Handy–Bessis bounds for the potential −4/r + r⁶ (four dimensions, ℓ = 0)

A particle in four dimensions has H = p² + V(r), with V = −4/r + r⁶ and ħ = 2m = 1. Its angular momentum is ℓ = 0. Bound the lowest level of this sector, E₀.

Bounds, including derived ones, are rounded outwards (lower ones down, upper ones up). Widths come from the printed numbers.

The reduced radial function u obeys −u″ + Uu = Eu, with U = 0.75r⁻² − 4r⁻¹ + r⁶, and vanishes at the origin like r^(3/2). The lowest state has no node, so μₜ = ∫rᵗ Gu dr, with G = r^(3/2), are the moments of a positive measure. For a test function Gh, (H − E)Gh = GR with
  R = −h″ − 3r⁻¹h′ + (r⁶ − 4r⁻¹ − E)h.
At E = E₀, ∫GRu dr = 0. Taking h = rᵗ gives
  μₜ₊₆ − Eμₜ − 4μₜ₋₁ − t(t + 2)μₜ₋₂ = 0
With μ₀ = 1, in terms of E, μ₁, μ₋₁, μ₂ and μ₃,
  μ₆ = E + 4μ₋₁
  μ₇ = 4 + Eμ₁ + 3μ₋₁
  μ₈ = 8 + 4μ₁ + Eμ₂
  μ₉ = 15μ₁ + 4μ₂ + Eμ₃

Their Hankel matrix must be positive, also when weighted by r⁻¹. For instance,
  μ₄μ₆ − μ₅² = Eμ₄ + 4μ₄μ₋₁ − μ₅² ≥ 0
  μ₅μ₇ − μ₆² = −E² + 4μ₅ − 8Eμ₋₁ + Eμ₁μ₅ + 3μ₅μ₋₁ − 16μ₋₁² ≥ 0
Where that fails, some h has R > 0, which the integral above forbids at E₀. At E = 0.2,
  h = r⁴ − 10r³ + 50r² − 106r + 78
  h′ = 4r³ − 30r² + 100r − 106
  h″ = 12r² − 60r + 100
  R = r¹⁰ − 10r⁹ + 50r⁸ − 106r⁷ + 78r⁶ − 0.2r⁴ − 2r³ + 6r² − 28.8r + 8.4 + 6r⁻¹
R is positive for r > 0, with minimum 0.90 at r ≈ 0.832. As h > 0 too, the local energy E + R/h exceeds E, and E₀ > 0.2 (Barta).
At E = 0.9,
  h = r⁴ − 2r³ − 12r² + 40.2r − 32.3
  h′ = 4r³ − 6r² − 24r + 40.2
  h″ = 12r² − 12r − 24
  R = r¹⁰ − 2r⁹ − 12r⁸ + 40.2r⁷ − 32.3r⁶ − 0.9r⁴ − 2.2r³ − 5.2r² + 41.82r − 35.73 + 8.6r⁻¹
R is positive for r > 0, with minimum 0.091 at r ≈ 1.31. Here h changes sign at r ≈ 1.79. Kept only where h < 0, so that hR < 0, the test function is a trial state of energy below E, so E₀ < 0.9.
The table has the best bounds found as more moments are used, each with an exactly checked h. Diagonalization guides the search for E. The interval's width is relative to the first excitation energy in this sector, E₁ − E₀ ≈ 11.4.

moments up to | matrix size | E₀ | width | seconds
r⁶ | 4 | none | — | 0.01
r⁸ | 5 | ≥ −6.0 | — | 0.02
r¹⁰ | 6 | [0.37, 0.83] | 0.040 | 0.02
r¹² | 7 | [0.59, 0.75] | 0.014 | 0.03
r¹⁴ | 8 | [0.640, 0.682] | 0.0037 | 0.03
r¹⁶ | 9 | [0.654, 0.6642] | 8.9×10⁻⁴ | 0.04
r²⁰ | 11 | [0.65981, 0.66028] | 4.1×10⁻⁵ | 0.06
r²⁴ | 13 | [0.660159, 0.6601809] | 1.9×10⁻⁶ | 0.1
r²⁸ | 15 | [0.6601763, 0.6601773] | 8.8×10⁻⁸ | 0.1

With moments up to r¹⁰: without the matrix weighted by r⁻¹, only E₀ ≥ 0.37 is found. Any positive factor may multiply both the measure and the test function, which changes the recursion. With moments up to r¹⁰, and factors scaled to the diagonalized state's size:

factor | E₀ | width
exp(−r) | [0.45, 1.4] | 0.083
exp(−3r) | [−0.2, 1.3] | 0.13
exp(−7r) | [−1.1, 6.3] | 0.65
exp(−0.6r²) | [0.60, 1.2] | 0.053
exp(−1.5r²) | [0.37, 0.81] | 0.039
exp(−4r²) | [−60.3, 4.7] | 5.7

With the factor exp(−1.5r²),
  R = −h″ + (6r − 3r⁻¹)h′ + (r⁶ − 9r² + 12 − 4r⁻¹ − E)h
  μₜ₊₆ − 9μₜ₊₂ + [6(t + 2) − E]μₜ − 4μₜ₋₁ − t(t + 2)μₜ₋₂ = 0
At E = 0.6,
  h = r⁶ − 6r⁵ + 13.4r⁴ − 17r³ + 16.5r² − 9.97r + 7.05
  h′ = 6r⁵ − 30r⁴ + 53.6r³ − 51r² + 33r − 9.97
  h″ = 30r⁴ − 120r³ + 160.8r² − 102r + 33
  R = r¹² − 6r¹¹ + 13.4r¹⁰ − 17r⁹ + 7.5r⁸ + 44.03r⁷ − 66.15r⁶ − 99.4r⁵ + 301.86r⁴ − 253.67r³ + 69.05r² + 15.522r − 11.75 + 1.71r⁻¹
R is positive for r > 0, with minimum 0.017 at r ≈ 0.684. Also h > 0, so E₀ > 0.6.
At E = 0.9,
  h = r⁴ − 5.7r² + 6.4r − 6.6
  h′ = 4r³ − 11.4r + 6.4
  h″ = 12r² − 11.4
  R = r¹⁰ − 5.7r⁸ + 6.4r⁷ − 15.6r⁶ + 86.4r⁴ − 61.6r³ − 96.27r² + 132.24r − 53.26 + 7.2r⁻¹
R is positive for r > 0, with minimum 0.14 at r ≈ 0.841. Here h changes sign at r ≈ 2.04, so E₀ < 0.9.

moments up to | E₀ with this factor | width | seconds
r⁶ | none | — | 0.01
r⁸ | [−1.7, 2.9] | 0.40 | 0.02
r¹⁰ | [0.37, 0.81] | 0.039 | 0.03
r¹² | [0.617, 0.695] | 0.0068 | 0.03
r¹⁴ | [0.6576, 0.675] | 0.0015 | 0.03
r¹⁶ | [0.6578, 0.6610] | 2.8×10⁻⁴ | 0.04
r²⁰ | [0.660152, 0.66027] | 1.0×10⁻⁵ | 0.07
r²⁴ | [0.6601755, 0.6601797] | 3.7×10⁻⁷ | 0.1
r²⁸ | [0.6601768, 0.6601771] | 2.6×10⁻⁸ | 0.2

Let E* be the lowest level for ℓ = 1. With test functions r^(5/2) exp(−1.5r²) h,
  R = −h″ + (6r − 5r⁻¹)h′ + (r⁶ − 9r² + 18 − 4r⁻¹ − E)h
  μₜ₊₆ − 9μₜ₊₂ + [6(t + 3) − E]μₜ − 4μₜ₋₁ − t(t + 4)μₜ₋₂ = 0
  μ₆ = −18 + E + 4μ₋₁ + 9μ₂
  μ₇ = 4 − 24μ₁ + Eμ₁ + 5μ₋₁ + 9μ₃
  μ₈ = 12 + 4μ₁ − 30μ₂ + Eμ₂ + 9μ₄
At E = 5.9,
  h = r⁴ − 10r³ + 30r² − 23r + 25
  h′ = 4r³ − 30r² + 60r − 23
  h″ = 12r² − 60r + 60
  R = r¹⁰ − 10r⁹ + 30r⁸ − 23r⁷ + 16r⁶ + 90r⁵ − 233.9r⁴ − 98r³ + 506r² − 326.3r + 34.5 + 15r⁻¹
R is positive for r > 0, with minimum 0.37 at r ≈ 1.10. Also h > 0, so E* > 5.9.
At E = 6.63,
  h = r⁴ − 2r³ + 0.36r² + 0.6r − 2.3
  h′ = 4r³ − 6r² + 0.72r + 0.6
  h″ = 12r² − 12r + 0.72
  R = r¹⁰ − 2r⁹ + 0.36r⁸ + 0.6r⁷ − 11.3r⁶ + 18r⁵ + 32.13r⁴ − 68.14r³ + 5.1132r² + 50.982r − 32.871 + 6.2r⁻¹
R is positive for r > 0, with minimum 0.068 at r ≈ 0.966. Here h changes sign at r ≈ 1.96, so E* < 6.63.
Moments up to r²⁸ put E* in [6.4901305, 6.4901308], and E* − E₀ in [5.8299534, 5.8299540].